The Hartree–Fock weight in trans-HGeOH, from energy moments

HGeOH is a chain H–Ge–O–H′ with dihedral angle τ (0° is cis), with z pointing from Ge to O and H in the yz plane on the +y side. It has Ge–H = 1.61 Å, Ge–O = 1.80 Å, O–H′ = 0.97 Å, ∠HGeO = 93°, ∠H′OGe = 111° and τ = 180°. Ĥ is the Coulomb Hamiltonian of 8 electrons (34 more are frozen) in 8 orbitals: 14a′² 15a′² 5a″² 16a′² of Hartree–Fock (RHF) in cc-pVDZ, and the 4 virtual combinations closest to the STO-3G space. Its rounded integrals define a finite-basis problem, not the continuum one. Energies are in mEh, with totals counted from E(RHF) = −2151.354 Eh. The Fock levels are 14a′ −588 (64% on O), 15a′ −501 (41% on O), 5a″ −494 (92% on O), 16a′ −337 (70% on Ge), 6a″ 119 (92% on Ge), 17a′ 329 (72% on Ge), 18a′ 424 (53% on Ge) and 19a′ 597 (54% on H′). Percentages are uncertified weights of orbitals on atoms and, below, of vectors in excitations i → a of the RHF determinant (only the largest are listed).

ψ is the lowest of 924 ¹A′ states (in Cs), with energy E₀. Bound w = |⟨Φ|ψ⟩|², for the RHF determinant Φ, from its Lanczos coefficients a_k (diagonal) and b_k, which encode its energy moments, and a sharp floor under the second level. Bounds are rounded outwards. Widths are taken from the printed bounds; other table entries, intermediate steps and diagnostics use unrounded values.

As exceptions, (V/D)², the share of the variance and the share of the slack come from the printed numbers.

The second ¹A′ level (78% 5a″ → 6a″), rounded down, is β = 255. A verified Cholesky factorization of Ĥ − β plus a rank-one term proves that only ψ lies below it (this step needs the whole matrix, and is not timed below). So w is Φ's whole weight below 255. These are the heaviest excitations in ψ, each with the norm V and mean energy D of its part of ĤΦ, and the first-order weight (V/D)² (all uncertified):
excitation | coupling V | energy D | (V/D)² | weight in ψ
16a′² → 6a″² | 35 | 410 | 0.0073 | 0.0051
15a′ 5a″ → 6a″ 17a′ | 69 | 1089 | 0.0040 | 0.0043
5a″ → 6a″ | 0 | – | 0 | 0.0039
15a′ 16a′ → 17a′ 18a′ | 58 | 1065 | 0.0030 | 0.0033
16a′² → 17a′² | 51 | 831 | 0.0038 | 0.0030

Their V² make up 26% of the variance, b₁² = 214.24². With a₁ = 0, Cantelli's inequality gives w ≥ 255²/(255² + 214.24²) ≈ 0.586. Next, a₂ = 1293.19, so the Ritz values are 646.595 ∓ √(646.595² + 214.24²) = −34.57 and 1327.76. As E₀ is below the first, averaging (Ĥ − 1327.76)² in Φ gives w ≤ (214.24² + 1327.76²)/1362.33² ≈ 0.975 (Gauss). For the other side, the pivots of the Lanczos matrix minus β start from d₁ = −255, with d₂ = 1293.19 − 255 + 214.24²/255 = 1218.2. Closing the chain with a* = β + b₂²/d₂ = 255 + 574.47²/1218.2 = 525.9 makes β an eigenvalue, with the levels −58.3, 255 and 1622.4 (Gauss–Radau) and the lowest eigenvector (1, −0.2723, 0.2678). No spectrum with these moments has less weight below β (Chebyshev–Markov–Stieltjes), so w ≥ 1/(1 + 0.2723² + 0.2678²) ≈ 0.872.

Repeating this for 10 steps (9 ms to find a_k and b_k), the lowest levels also enclose E₀ (Lehmann, Ritz). The last column uses the uncertified w = 0.95356:
k | a_k | b_k | d_k | a* | E₀ ≥ | E₀ ≤ | w ≥ | w ≤ | width/(1 − w)
1 | 0 | 214 | −255 | 75 | −180.0 | 0 | 0.586 | 1 | 8.9
2 | 1293 | 574 | 1218 | 526 | −58.4 | −34.5 | 0.872 | 0.975 | 2.2
3 | 2023 | 1063 | 1497 | 1010 | −45.6 | −39.1 | 0.929 | 0.966 | 0.80
4 | 2647 | 1448 | 1637 | 1536 | −43.0 | −40.5 | 0.944 | 0.961 | 0.37
5 | 3201 | 1686 | 1665 | 1964 | −42.3 | −41.1 | 0.9494 | 0.9580 | 0.19
6 | 3760 | 1853 | 1796 | 2167 | −41.95 | −41.44 | 0.9515 | 0.9561 | 0.099
7 | 3910 | 1576 | 1744 | 1679 | −41.82 | −41.61 | 0.9526 | 0.9548 | 0.047
8 | 3376 | 1535 | 1697 | 1644 | −41.757 | −41.673 | 0.95323 | 0.95423 | 0.022
9 | 2911 | 1388 | 1267 | 1776 | −41.739 | −41.703 | 0.95344 | 0.95391 | 0.010
10 | 2781 | 1288 | 1005 | 1905 | −41.734 | −41.719 | 0.95351 | 0.95372 | 0.0045

At k = 3, 66% of the slack is in the lower bound, whose spectrum puts 0.047 at 255. The true second level has 0.0060, and the heaviest excited levels have 0.0060 at 255 (78% 5a″ → 6a″), 0.0029 at 368 (51% 16a′² → 6a″²) and 0.0035 at 601 (54% 14a′ 16a′ → 6a″²), uncertified. Lowering β to 107 or 18 would leave w ≥ 0.854 or 0.546. Knowing E₀ = −41.73 would give Eckart's w ≥ 255/296.73 ≈ 0.859, and Gordon's w ≤ 1/(1 + (41.73/214.24)²) ≈ 0.964, and then [0.941, 0.958] at k = 2, [0.9504, 0.9554] at k = 3 and [0.9523, 0.9544] at k = 4.

Varying Ge–O, with new orbitals each time:
Ge–O | b₁ | a₂ | b₂ | β | w ≥ (Cantelli) | w at k = 2 | w later | heaviest excitation
1.60 Å | 208 | 1306 | 557 | 333 | 0.719 | [0.914, 0.977] | [0.9587, 0.9631] at k = 5 | 0.44% 16a′² → 17a′²
1.80 Å | 214 | 1293 | 574 | 255 | 0.586 | [0.872, 0.975] | [0.9515, 0.9561] at k = 6 | 0.51% 16a′² → 6a″²
2.10 Å | 233 | 1330 | 601 | 156 | 0.309 | [0.752, 0.972] | [0.9373, 0.9404] at k = 9 | 0.87% 5a″ → 6a″
2.40 Å | 242 | 1299 | 600 | 87 | 0.114 | [0.565, 0.969] | [0.9175, 0.9212] at k = 11 | 1.4% 16a′² → 17a′²
2.90 Å | 240 | 1217 | 594 | 20 | 0.006 | [0.229, 0.966] | [0.8659, 0.8709] at k = 13 | 5.4% 16a′² → 17a′²

So w falls at each step from 1.60 Å to 2.90 Å.